Is LiONa linear or bent?

Let ρ be the departure of the Li–O–Na angle of LiONa from 180°, in radians, and model the bend as motion in a whole plane with radius ρ. In cm⁻¹,

H = −2.44∇² + V, V = 389ρ² + 410ρ⁴ + 62ρ⁶.

V was fitted to CCSD(T)/def2-TZVPP energies along a relaxed scan to ρ = 1.3 (rms error under 0.5 cm⁻¹), and K = 2.44 comes from the mass-weighted length of that path's inner part; the rounded numbers define H. Its levels E(n, ℓ) have n radial nodes and angular momentum ℓ. Bound γ = 1 − 4[E(0,1) − E(0,0)]/[E(1,0) − E(0,0)], which is −1 for a harmonic linear molecule and +1 for a rigidly bent one. All claims are about this model, not about experiment.

Bounds, including derived ones, are rounded outwards (lower ones down, upper ones up). Slacks come from the printed numbers.

V is lowest at 180°, with harmonic quantum 2√(2.44·389) = 61.62. Put t = ρ². The uncertainty relation in sector ℓ is ⟨−∇²⟩⟨t⟩ ≥ (ℓ + 1)², so a line under V(t) gives a bound. V exceeds its tangent at t = b by (410 + 124b + 62t)(t − b)². For ℓ = 0, b = 0.07 gives −2.05 + 2√(2.44·447.3114), so E(0,0) ≥ 64.0. For ℓ = 1, b = 0.14 gives −8.38 + 4√(2.44·507.4456), so E(0,1) ≥ 132.3. For ℓ = 2, b = 0.2 gives −17.39 + 6√(2.44·560.44), so E(0,2) ≥ 204.4.

From above, the radial function ρ^p exp(−kt) has ⟨tʲ⟩ = (p + 1)…(p + j)/(2k)ʲ and kinetic energy 2Kk(1 + ℓ²/p), or 2Kk at ℓ = 0. For ℓ = 0, p = 0 and k = 7.21 give kinetic energy 35.1848 and ⟨V⟩ = 26.9764 + 3.9435 + 0.1241, so E(0,0) ≤ 66.229. For ℓ = 1, p = 1 and k = 7.58 give kinetic energy 73.981 and ⟨V⟩ = 51.319 + 10.704 + 0.427, so E(0,1) ≤ 136.44. For ℓ = 2, p = 2 and k = 7.91 give kinetic energy 115.802 and ⟨V⟩ = 73.767 + 19.659 + 0.940, so E(0,2) ≤ 210.17.

Barta's bound, the least local energy Hψ/ψ of a nodeless radial function, can follow the shape of V. The function exp(−15.436t)(1 + 0.361t)^24 has local energy

(66.0947 + 50.1797t − 26.1203t² + 105.651t³ + 98.1956t⁴ + 8.0799t⁵)/(1 + 0.361t)²,

which dips to 66.0947 at t = 0 and 66.0871 at t = 0.14. The table gives its minimum, checked by Sturm's theorem, and each bound's slack, which is its distance to the opposite bound in the last row of the final table, relative to the zero-point energy 66.17.

ℓ | Barta's function | bound | slack | slack of the tangent | slack from above
0 | exp(−15.436t)(1 + 0.361t)^24 | 66.087 | 0.13% | 3.3% | 0.088%
1 | ρ exp(−19.006t)(1 + 0.256t)^47 | 136.13 | 0.24% | 6.0% | 0.23%
2 | ρ² exp(−19.461t)(1 + 0.246t)^50 | 209.66 | 0.41% | 8.4% | 0.36%

E(1,0) has a node, so Barta's bound does not reach it. Write V = −62.409972 + 717.8634ρ² + (455.88 + 62ρ²)(ρ² − 0.37)², and replace the square of R = ρ² − 0.37 by RPR ≤ R², where P projects on N states of the oscillator in front (and likewise for ρR, with ρ times those states), as Bazley and Fox do. That lowers every level and leaves a finite matrix. With Ritz values from above, in N + 2 states:

N | E(0,0) | E(0,1) | E(0,2) | E(1,0) | γ | time
1 | [65.28, 66.18] | [133.9, 136.3] | [205.7, 210.0] | [190, 214] | [−1.30, −0.82] | 10 ms
2 | [66.114, 66.171] | [136.200, 136.290] | [209.855, 209.933] | [208.2, 213.8] | [−0.977, −0.896] | 10 ms
3 | [66.17013, 66.17075] | [136.2852, 136.2896] | [209.918, 209.932] | [213.60, 213.73] | [−0.9025, −0.9006] | 10 ms
4 | [66.170659, 66.170743] | [136.28943, 136.28959] | [209.93137, 209.93149] | [213.699, 213.721] | [−0.90117, −0.90087] | 10 ms
5 | [66.170739, 66.170743] | [136.28956, 136.28959] | [209.93141, 209.93149] | [213.72046, 213.72066] | [−0.900888, −0.900883] | 10 ms

So in this model LiONa is close to the linear limit. E(1,0) − E(0,2), which is zero for an oscillator, lies in [3.7889, 3.7893].

Gaps and ratios use the printed bounds unless stated. Intermediate decimals and uncertified values are each rounded from full precision. The verdict uses the row N = 5.